Building the Kantorovich potential of four electrons on 10 sites of a simple cubic lattice

A finite lattice model has four electrons, at most one per site. The sites are A (0,0,0), B (1,0,0), C (0,1,0), D (0,0,1), E (1,0,1), F (0,1,1), G (1,1,1), H (2,1,1), J (0,0,2), K (0,1,2). The screened pair energy 100 exp(−r/3)/r is rounded to w = 72, 44, 32, 26, 21, 18 at squared distances r² = 1, 2, 3, 4, 5, 6. The mean occupations are ρ = A 0.3, B 0.3, C 0.3, D 0.65, E 0.65, F 0.6, G 0.6, H 0.1, J 0.25, K 0.25. A plan is a mixture of configurations (lists of occupied sites) with these means, and V is the least mean repulsion of any plan. No quantum state with these occupations has less.

The pair energies are
   B  C  D  E  F  G  H  J  K
A 72 72 72 44 44 32 18 26 21
B    44 44 72 32 44 32 21 18
C       44 32 72 44 21 21 26
D          72 72 44 21 72 44
E             44 72 44 44 32
F                72 26 44 72
G                   72 32 44
H                      18 21
J                         72

Given any potential u on the sites, call a configuration's repulsion minus its sum of u its net energy. If c is the lowest of the 210 net energies, averaging gives V ≥ c + Σ u_i ρ_i. Start from the potential of ρ less the one unit of charge nearest the site (its own first), rounded: u = A 127, B 118, C 117, D 170, E 159, F 166, G 152, H 76, J 107, K 105. The lowest is AEFJ, with c = 246 − 127 − 159 − 166 − 107 = −313, so V ≥ −313 + 573.85 = 260.85.

If every lowest configuration has at most k electrons in a set S, but ρ(S) > k, raising u on S by δ gains δ(ρ(S) − k), until a fuller configuration ties. Each step scans many sets for an S with a large gain. It lists the configurations that are lowest, then one that ties with them soonest and its present net energy.
1. S = DEFG has ρ = 2.5 but gets 2 from AEFJ. BDFG has 3 there, at 308 − 118 − 170 − 166 − 152 = −298, so δ = 15. Now u = (127, 118, 117, 185, 174, 181, 167, 76, 107, 105), c = −343, V ≥ 268.35.
2. S = CDEK has ρ = 1.85 but gets 1 from AEFJ, BDFG. CDEG has 3 there, at 308 − 117 − 185 − 174 − 167 = −335, so δ = 8/2 = 4. Now u = (127, 118, 121, 189, 178, 181, 167, 76, 107, 109), c = −347, V ≥ 271.75.
3. S = BCEFGHJK has ρ = 3.05 but gets 3 from AEFJ, BDFG, CDEG, CDEK. CEFJ has 4 there, at 257 − 121 − 178 − 181 − 107 = −330, so δ = 17. Now u = (127, 135, 138, 189, 195, 198, 184, 93, 124, 126), c = −398, V ≥ 272.6.
4. S = AGHK has ρ = 1.25 but gets at most 1 from AEFJ, BDFG, CDEG, CDEK, CEFJ. AEFG has 2 there, at 308 − 127 − 195 − 198 − 184 = −396, so δ = 2. Now u = (129, 135, 138, 189, 195, 198, 186, 95, 124, 128), c = −400, V ≥ 273.1.
5. S = ACDFGHJK has ρ = 3.05 but gets 3 from AEFG, AEFJ, BDFG, BDGK, CDEG, CDEK. CDGK has 4 there, at 246 − 138 − 189 − 186 − 128 = −395, so δ = 5. Now u = (134, 135, 143, 194, 195, 203, 191, 100, 129, 133), c = −415, V ≥ 273.35.
6. S = H has ρ = 0.1 but gets none from AEFG, AEFJ, BDFG, BDGK, CDEG, CDEK, CDGK. DEFH has 1 there, at 279 − 194 − 195 − 203 − 100 = −413, so δ = 2. Now u = (134, 135, 143, 194, 195, 203, 191, 102, 129, 133), c = −415, V ≥ 273.55.
7. S = BCEFGHJK has ρ = 3.05 but gets 3 from AEFG, AEFJ, BDFG, BDGK, CDEG, CDEK, CDGK, DEFH. BFGJ has 4 there, at 245 − 135 − 203 − 191 − 129 = −413, so δ = 2. Now u = (134, 137, 145, 194, 197, 205, 193, 104, 131, 135), c = −421, V ≥ 273.65.

The lowest configurations can now be mixed into ρ, and such a plan attains the bound:
probability | configuration | repulsion | sum of u
0.2 | AEFJ | 44 + 44 + 26 + 44 + 44 + 44 = 246 | 667
0.15 | BDFG | 44 + 32 + 44 + 72 + 44 + 72 = 308 | 729
0.15 | CDEG | 44 + 32 + 44 + 72 + 44 + 72 = 308 | 729
0.1 | AEFG | 44 + 44 + 32 + 44 + 72 + 72 = 308 | 729
0.1 | BDGK | 44 + 44 + 18 + 44 + 44 + 44 = 238 | 659
0.1 | CDEK | 44 + 32 + 26 + 72 + 44 + 32 = 250 | 671
0.1 | DEFH | 72 + 72 + 21 + 44 + 44 + 26 = 279 | 700
0.05 | BFGJ | 32 + 44 + 21 + 72 + 44 + 32 = 245 | 666
0.05 | CDGK | 44 + 44 + 26 + 44 + 44 + 44 = 246 | 667
Hence V = 0.2·246 + 0.15·308 + 0.15·308 + 0.1·308 + 0.1·238 + 0.1·250 + 0.1·279 + 0.05·245 + 0.05·246 = 273.65, which is 86.08 below the mean field, Σ_{i<j} w_ij ρ_i ρ_j ≈ 359.73. Relative to that 86.08, the gap was 15% initially, 2.2% after step 2, 0.64% after step 4 and 0.12% after step 6.

An error in the potential leaves the bound valid, at this price:
change | a lowest configuration | change in c | change in Σ u_i ρ_i | loss
u_D + 5 | BDFG | −5 | 3.25 | 1.75
u_D − 5 | AEFG | 0 | −3.25 | 3.25
u_F + 5 | AEFG | −5 | 3 | 2
u_F − 5 | BDGK | 0 | −3 | 3
u_A + 5 | AEFG | −5 | 1.5 | 3.5
u_A − 5 | BDFG | 0 | −1.5 | 1.5
u_C + 5 | CDEG | −5 | 1.5 | 3.5
u_C − 5 | AEFG | 0 | −1.5 | 1.5